Bound states of a network with six attractive vertices and three leads

The wires are AC, AF, CD, DE, EF of length 1; AB, BF of length 2. Half-infinite leads start at B and F (two of them). A continuous ψ has the energy ∫ψ′² + Σαψ(vertex)², with α = −2 at A, B, C, D, E and F. Count the levels λ = −κ² below the continuum, and bound them.

Bounds on λ and κ are rounded outwards (lower ones down, upper ones up), and for the supersolution κ coth κℓ is rounded down and κ/sinh κℓ up. Percentages and factors come from the printed bounds, and are rounded up.

For given vertex values, named after the vertices, the least energy is approached with ψ linear on the wires and nearly constant on the leads:

A²/2 − B² + F²/2 − AB − 2AC − 2AF − BF − 2CD − 2DE − 2EF
= −(B + A/2 + F/2)² + (3/4)(A − 4C/3 − F)² − (4/3)(C + 3D/4 + 3F/4)² + (3/4)(D − 4E/3 + F)² − (4/3)E².

With three negative squares, there are exactly three negative levels. Only five squares appear, so there is also a bounded solution at exactly zero energy.

Cutting every wire at its midpoint lowers all levels, and forcing ψ = 0 at a vertex's neighbours raises the lowest. Either way, each attractive vertex is left at the centre of a star, whose κ solves one equation.

vertex | cut star | pinned star
A | κ[2 tanh(κ/2) + tanh(κ)] = 2, κ ≤ 1.107 | unbound: Σ1/ℓ = 5/2 ≥ 2
B | κ[1 + 2 tanh(κ)] = 2, κ ≤ 0.843 | κ[1 + 2 coth(2κ)] = 2, κ ≥ 0.583
C, D, E | κ[2 tanh(κ/2)] = 2, κ ≤ 1.544 | unbound: Σ1/ℓ = 2 ≥ 2
F | κ[2 + 2 tanh(κ/2) + tanh(κ)] = 2, κ ≤ 0.631 | unbound: Σ1/ℓ = 5/2 ≥ 2

So −2.39 ≤ λ₁ ≤ −0.339.

For given vertex values, the least energy plus κ²∫ψ² is a quadratic form. Its matrix Q has the diagonal α + κ×(leads) + Σκ coth κℓ and the off-diagonals −κ/sinh κℓ. At κ = 1.4, (κ coth κℓ, κ/sinh κℓ) is (1.581, 0.736) for ℓ = 1; (1.410, 0.171) for ℓ = 2. Rounded down and applied to (15, 2, 42, 51, 38, 8), Q gives

A: 2.572×15 − 0.171×2 − 0.736×(42 + 8) = 1.438
B: 2.220×2 − 0.171×(15 + 8) = 0.507
C: 1.162×42 − 0.736×(15 + 51) = 0.228
D: 1.162×51 − 0.736×(42 + 38) = 0.382
E: 1.162×38 − 0.736×(51 + 8) = 0.732
F: 5.372×8 − 0.736×(15 + 38) − 0.171×2 = 3.626

Such a positive vector with no negative row (a supersolution) makes Q positive semidefinite, so λ₁ ≥ −1.96. In general Q has one negative pivot for each level below −κ². Take the pivots from A to F.

At κ = 1.391 they are 2.55, 2.18, 0.935, 0.567, 0.188, 0.069, and at 1.39 the negative one is F's −0.17, so −1.9349 ≤ λ₁ ≤ −1.9321.
At κ = 0.773 they are 1.23, 0.369, −0.461, 2.17, 0.0039, 1.52, and at 0.772 the negative ones are C's −0.47 and E's −0.00027, so −0.5976 ≤ λ₂ ≤ −0.5959.
At κ = 0.654 they are 1.03, 0.028, −4.85, 0.457, −1.63, 0.0026, and at 0.653 the negative ones are C's −5.4, E's −1.7 and F's −0.019, so −0.4278 ≤ λ₃ ≤ −0.4264.

Against those upper bounds, κ² of the deepest cut stars overstates the binding energies by at most 24%, a factor of 4.1 and a factor of 5.6, and the supersolution, with κ set just above the numerical ground state's, overstates the first by at most 1.5%.